Testing eight moments of three boson modes

The a are boson annihilation operators. Does any state have these means?
  (a) ⟨a₁†a₁⟩ = 0.2, ⟨a₂†a₂⟩ = 0.5, ⟨a₃†a₃⟩ = 0.9, ⟨a₁†a₁a₂⟩ = 0, ⟨a₁†²a₁²⟩ = 0, ⟨a₃†a₂a₃⟩ = −0.16, ⟨a₃†²a₃²⟩ = 0.32, ⟨a₁†a₃†a₁a₃⟩ = 0.18
  (b) ⟨a₁†a₁⟩ = 0.2, ⟨a₂†a₂⟩ = 0.08, ⟨a₃†a₃⟩ = 0.56, ⟨a₁†a₁a₂⟩ = 0, ⟨a₁†²a₁²⟩ = 0.16, ⟨a₃†a₂a₃⟩ = 0.12, ⟨a₃†²a₃²⟩ = 0.16, ⟨a₁†a₃†a₁a₃⟩ = 0
  (c) ⟨a₁†a₁⟩ = 1.1, ⟨a₂†a₂⟩ = 0.45, ⟨a₃†a₃⟩ = 0.15, ⟨a₁†a₁a₂⟩ = 0.1, ⟨a₁†²a₁²⟩ = 0.8, ⟨a₃†a₂a₃⟩ = 0.05, ⟨a₃†²a₃²⟩ = 0, ⟨a₁†a₃†a₁a₃⟩ = 0.05
  (d) ⟨a₁†a₁⟩ = 0.28, ⟨a₂†a₂⟩ = 1.38, ⟨a₃†a₃⟩ = 0.62, ⟨a₁†a₁a₂⟩ = −0.56, ⟨a₁†²a₁²⟩ = 0.06, ⟨a₃†a₂a₃⟩ = 0.64, ⟨a₃†²a₃²⟩ = 0.46, ⟨a₁†a₃†a₁a₃⟩ = 0.34

(a) For A = x₁·a₂† + x₂·a₁†a₁ + x₃·a₃†a₃ with real x, every state has ⟨A†A⟩ = xᵀMx ≥ 0. Here Mᵢⱼ is the real part of ⟨Oᵢ†Oⱼ⟩, for the operators O in A. The given means are real, so the adjoint of each operator has the same mean:
  M₁₁ = 1 + ⟨a₂†a₂⟩; M₁₂ = ⟨a₁†a₁a₂⟩; M₁₃ = ⟨a₃†a₂a₃⟩
  M₂₂ = ⟨a₁†a₁⟩ + ⟨a₁†²a₁²⟩; M₂₃ = ⟨a₁†a₃†a₁a₃⟩
  M₃₃ = ⟨a₃†a₃⟩ + ⟨a₃†²a₃²⟩
With the given numbers, M = [[1.5, 0, −0.16], [0, 0.2, 0.18], [−0.16, 0.18, 1.22]]. No principal 2 × 2 minor is negative. Completing squares,
  50xᵀMx = (1/10)(10x₂ + 9x₃)² + (1/75)(75x₁ − 8x₃)² + (7807/150)x₃².

No square has a negative coefficient, which proves nothing by itself. But the means are those of (2a₂† + 4a₃† − a₁†a₂† + 3a₁†a₃† − 2a₂†a₃† + 2a₂†² + 2a₃†²)|0⟩, of squared norm 50.

(b) With the given numbers, M = [[1.08, 0, 0.12], [0, 0.36, 0], [0.12, 0, 0.72]]. Completing squares,
  25xᵀMx = 9x₂² + (1/2)(x₁ + 6x₃)² + (53/2)x₁².

The means pass, and are those of (3 + a₁† − a₂† + 3a₃† − a₁†² + a₂†a₃† + a₃†²)|0⟩, of squared norm 25.

(c) With the given numbers, M = [[1.45, 0.1, 0.05], [0.1, 1.9, 0.05], [0.05, 0.05, 0.15]]. Completing squares,
  20xᵀMx = (1/3)(x₁ + x₂ + 3x₃)² + (1/258)(86x₁ + 5x₂)² + (3231/86)x₂².

The means pass, and are those of (−a₁† + 2a₂† + a₃† − 2a₁†a₂† + a₁†a₃† − 2a₁†² + a₂†a₃†)|0⟩, of squared norm 20.

(d) With the given numbers, M = [[2.38, −0.56, 0.64], [−0.56, 0.34, 0.34], [0.64, 0.34, 1.08]]. Completing squares,
  50xᵀMx = (1/17)(−28x₁ + 17x₂ + 17x₃)² + (1/37)(60x₁ + 37x₃)² − (15357/629)x₁².

The squared forms are independent, so a negative coefficient makes xᵀMx negative for some x, and no state has these means. For example, A = a₂† + 2a₁†a₁ − a₃†a₃ demands 1 + 4⟨a₁†a₁⟩ + ⟨a₂†a₂⟩ + ⟨a₃†a₃⟩ + 4⟨a₁†a₁a₂⟩ − 2⟨a₃†a₂a₃⟩ − 4⟨a₁†a₃†a₁a₃⟩ + 4⟨a₁†²a₁²⟩ + ⟨a₃†²a₃²⟩ ≥ 0, but 1 + 4·0.28 + 1.38 + 0.62 + 4·(−0.56) − 2·0.64 − 4·0.34 + 4·0.06 + 0.46 = −0.06.